The Neumann gap of a polyomino of 19 squares

· · · · A · ·
· · · · B C D
· · · E F G H
I · J K L M ·
N O P Q R S ·

With ∂ψ/∂n = 0 on the boundary of these 19 unit squares, the continuum −∇² has λ₁ = 0. Bound λ₂. How good are the upper bounds from its area and moments?

Bounds are rounded outwards (lower ones down, upper ones up). Widths and ratios come from the printed bounds.

Let m be the mean of ψ on a square. Over adjacent pairs, Σ(m − m′)² ≤ ∫|∇ψ|², and the variance within the squares is at most ∫|∇ψ|²/π². Adding the variances between and within them gives 1/λ₂ ≤ 1/a + 1/π², where a is the gap of the squares' graph Laplacian.

Dropping CG, DH, EK, GM, PQ, QR and RS leaves a tree. Join every pair of squares by its path. By Cauchy–Schwarz, 19/a is at most the largest total length of the paths through one link.

link | smaller side | sizes | each side's summed distances to it | total length
KL | IJKNOPQ | 7, 12 | 16, 24 | 7×12 + 12×16 + 7×24 = 444
FL | ABCDEFGH | 8, 11 | 12, 27 | 8×11 + 11×12 + 8×27 = 436
JK | IJNOP | 5, 14 | 10, 37 | 5×14 + 14×10 + 5×37 = 395
JP | INOP | 4, 15 | 6, 51 | 4×15 + 15×6 + 4×51 = 354
OP | INO | 3, 16 | 3, 66 | 3×16 + 16×3 + 3×66 = 294
BF | ABCD | 4, 15 | 4, 42 | 4×15 + 15×4 + 4×42 = 288
NO | IN | 2, 17 | 1, 82 | 2×17 + 17×1 + 2×82 = 215
BC | CD | 2, 17 | 1, 58 | 2×17 + 17×1 + 2×58 = 167
FG | GH | 2, 17 | 1, 47 | 2×17 + 17×1 + 2×47 = 145
LM | MS | 2, 17 | 1, 44 | 2×17 + 17×1 + 2×44 = 139
IN | I | 1, 18 | 0, 99 | 18 + 99 = 117
CD | D | 1, 18 | 0, 75 | 18 + 75 = 93
GH | H | 1, 18 | 0, 64 | 18 + 64 = 82
MS | S | 1, 18 | 0, 61 | 18 + 61 = 79
AB | A | 1, 18 | 0, 60 | 18 + 60 = 78
KQ | Q | 1, 18 | 0, 51 | 18 + 51 = 69
EF | E | 1, 18 | 0, 49 | 18 + 49 = 67
LR | R | 1, 18 | 0, 46 | 18 + 46 = 64

So a ≥ 19/444 and λ₂ ≥ 0.0426. The full Laplacian has the diagonal (1, 3, 3, 2, 2, 4, 4, 2, 1, 2, 4, 4, 3, 2, 2, 3, 3, 3, 2). With 0.129 taken off it, the pivots are 0.871, 1.72, 2.29, 1.43, 1.87, 2.56, 2.61, 0.415, 0.871, 1.87, 2.58, 2.31, 0.298, 0.723, 0.488, −0.174, 21.2, 2.88, 0.136. Only P's is negative, so a > 0.129 and λ₂ ≥ 0.127. From above, try a bilinear ψ with these corner values:

  ·   ·   ·   · −10 −10   ·   ·
  ·   ·   ·   ·  −9  −9 −10 −10
  ·   ·   ·  −3  −5  −8  −9 −10
 24  24   5   1  −3  −6  −8  −9
 23  21  10   4  −1  −4  −5   ·
 22  19  12   5   0  −3  −4   ·

Summed from A to S, ∫|∇ψ|² = (6 + 60 + 12 + 4 + 112 + 78 + 28 + 12 + 34 + 250 + 160 + 78 + 52 + 52 + 502 + 268 + 156 + 60 + 12)/6 = 968/3, ∫ψ² = (3252 + 2190 + 2922 + 3424 + 280 + 1128 + 2176 + 2922 + 19060 + 1024 + 82 + 480 + 1216 + 16282 + 8896 + 2296 + 222 + 174 + 582)/36 = 17152/9 and ∫ψ = −5/4. Without its mean, ψ gives λ₂ ≤ 0.170. On triangles of diameter h, Crouzeix–Raviart elements with Liu's correction, and conforming linear ones, give these lower and upper bounds:

h | edges | lower | upper | width/upper | time
1 | 127 | 0.140 | 0.169 | 17% | 10 ms
1/2 | 482 | 0.147 | 0.159 | 7.5% | 20 ms
1/4 | 1876 | 0.1501 | 0.1545 | 2.8% | 50 ms
1/8 | 7400 | 0.1513 | 0.1531 | 1.2% | 0.4 s (also bounding λ₃ to λ₆)

From the picture's lower left corner, the centroid is (151/38, 71/38), the variances of x and y are 13753/4332 and 6841/4332, and their covariance is 393/361. So 2x + y, less its mean, gives λ₂ ≤ 0.269, which is 1.8 times the table's 0.1531. The disc of equal area (Szegő–Weinberger) gives 1.8412²π/19 ≤ 0.561, or 3.7 times.